Ground-state bootstrap of a Kerr oscillator with one- and four-photon driving

A bosonic mode a has, with no cut-off on the number of quanta,
  H = a†²a² − (a† + a) − 0.25(a†⁴ + a⁴).
Bound its lowest eigenvalue E₀ on both sides.

Bounds, including derived ones, are rounded outwards (lower ones down, upper ones up). Widths and growth factors come from the printed numbers, and keep two significant digits.

Means are taken in a ground state, averaged over complex conjugation, so they are real. The equation of motion is
  [a, H] = −a†³ + 2a†a² − 1
For y(m, n) = ⟨a†ᵐaⁿ⟩, stationarity is the recursion
  n y(m + 3, n − 1) + 2(m − n) y(m + 1, n + 1) − m y(m − 1, n + 3) + 1.5n(n − 1) y(m + 2, n − 2) + (m − n)(m + n − 1) y(m, n) − 1.5m(m − 1) y(m − 2, n + 2) + n y(m, n − 1) − m y(m − 1, n) + n(n − 2)(n − 1) y(m + 1, n − 3) − m(m − 2)(m − 1) y(m − 3, n + 1) + 0.25n(n − 3)(n − 2)(n − 1) y(m, n − 4) − 0.25m(m − 3)(m − 2)(m − 1) y(m − 4, n) = 0
Some of its first cases, as ⟨[O, H]⟩ = 0, are
  O = a: −⟨a³⟩ + 2⟨a†a²⟩ − 1 = 0
  O = a²: 2⟨a†a³⟩ − ⟨a²⟩ − 2⟨a⟩ = 0
  O = a†a²: ⟨a⁵⟩ − 2⟨a†a⁴⟩ + 2⟨a†²a³⟩ − 3⟨a³⟩ + 2⟨a†a²⟩ + ⟨a²⟩ − 2⟨a†a⟩ = 0
  O = a³: 6⟨a†a⁴⟩ − 3⟨a†²a³⟩ + 6⟨a³⟩ − 9⟨a†a²⟩ − 3⟨a²⟩ − 6⟨a⟩ = 0
No operator lowers the ground energy, so ⟨O†[H, O]⟩ ≥ 0:
  O = a: ⟨a⁴⟩ − 2⟨a†²a²⟩ + ⟨a⟩ ≥ 0
  O = a†: −⟨a⁴⟩ + 2⟨a†²a²⟩ + 4⟨a†a⟩ − ⟨a⟩ ≥ 0
  O = a†a: 4⟨a⁴⟩ + ⟨a⟩ ≥ 0
  O = a²: 2⟨a†a⁵⟩ − 4⟨a†³a³⟩ + 3⟨a⁴⟩ − 2⟨a†²a²⟩ + 2⟨a†a²⟩ ≥ 0
  O = a†²: −2⟨a†a⁵⟩ + 4⟨a†³a³⟩ − 7⟨a⁴⟩ + 26⟨a†²a²⟩ − 2⟨a†a²⟩ + 32⟨a†a⟩ − 4⟨a⟩ + 4 ≥ 0

For a short certificate, H equals −2.14 + v†Gv, where the positive pivots of G's Gaussian elimination show that it is a sum of squares:
  v = (a², a†a, a†², a, a†, 1), G = [0.7018, 0.1054, −0.25, −0.2505, 0.00961, −0.2232; 0.1054, 0.1807, −0.1054, 0.19956, 0.09317, −0.5708; −0.25, −0.1054, 0.1175, −0.00961, −0.04223, 0.3026; −0.2505, 0.19956, −0.00961, 0.43654, 0.1314, −0.7013; 0.00961, 0.09317, −0.04223, 0.1314, 0.05436, −0.30741; −0.2232, −0.5708, 0.3026, −0.7013, −0.30741, 1.85064], pivots ≈ 0.70, 0.16, 5.2×10⁻⁴, 0.0030, 0.0010, 0.016
So E₀ ≥ −2.14.

By themselves, squares O†O with O above degree 2 add nothing, since their leading terms can't cancel. They count in the rows that impose both ⟨O†O⟩ ≥ 0 and ⟨O†[H, O]⟩ ≥ 0. The table has the least and greatest ⟨H⟩ that the constraints allow, for all O up to a degree, from exactly checked semidefinite duals. The width between them is relative to 0.436, the best upper bound's gain over the best coherent state, whose energy is about −1.5.

constraints | free moments | lower | upper | width | seconds
squares only | 8 | −2.119 | none | — | 0.01
both, degree 2 | 9 | −2.119 | 0.691 | 6.4 | 0.03
both, degree 3 | 12 | −1.959 | −1.215 | 1.7 | 0.07
both, degree 4 | 15 | −1.936090 | −1.93538 | 0.0016 | 0.1
both, degree 5 | 18 | −1.936042892 | −1.936042793 | 2.3×10⁻⁷ | 0.2

A trial state with 70 oscillator states gives E₀ ≤ −1.936042882. With constraints left out at degree 4, each bound's distance from the opposite end of the best interval, [−1.936042892, −1.936042882], grows by the factor in brackets:

restriction | lower | upper
O above degree 2 only annihilates | −2.086 (×3200) | −0.107 (×2800)
O above degree 2 has at most one creation operator | −2.022 (×1800) | −0.422 (×2300)
⟨O†[H, O]⟩ ≥ 0 only to degree 3, stationarity kept | −1.936111 (×1.4) | −1.93527 (×1.2)
⟨O†O⟩ only to degree 3 | −1.950 (×300) | −1.723 (×320)

With ⟨H⟩ at most the trial state's energy, the constraints bound other means, beside uncertified values.

mean of | certified at degree 4 | an optimum with squares only
a†a | [1.21164, 1.21183] | 1.55
a†²a² | [1.46397, 1.46431] | 1.75
a† + a | [2.02883, 2.02906] | 1.98
a†² + a² | [1.84076, 1.84113] | 1.32

The best coherent state, rounded to a = 1, gives E₀ ≤ −1.500. On the Fock states |0⟩, |1⟩, |2⟩, |3⟩, |5⟩,
  H = [0, −1, 0, 0, 0; −1, 0, −√2, 0, −0.5√30; 0, −√2, 2, −√3, 0; 0, 0, −√3, 6, 0; 0, −0.5√30, 0, 0, 20],
and the vector (0.63, 1, 0.44, 0.1, 0.13) gives E₀ ≤ −1.59. The ratio ⟨a†²a²⟩/⟨a†a⟩² is in [0.9968, 0.9975], so the number distribution is narrower than Poisson's.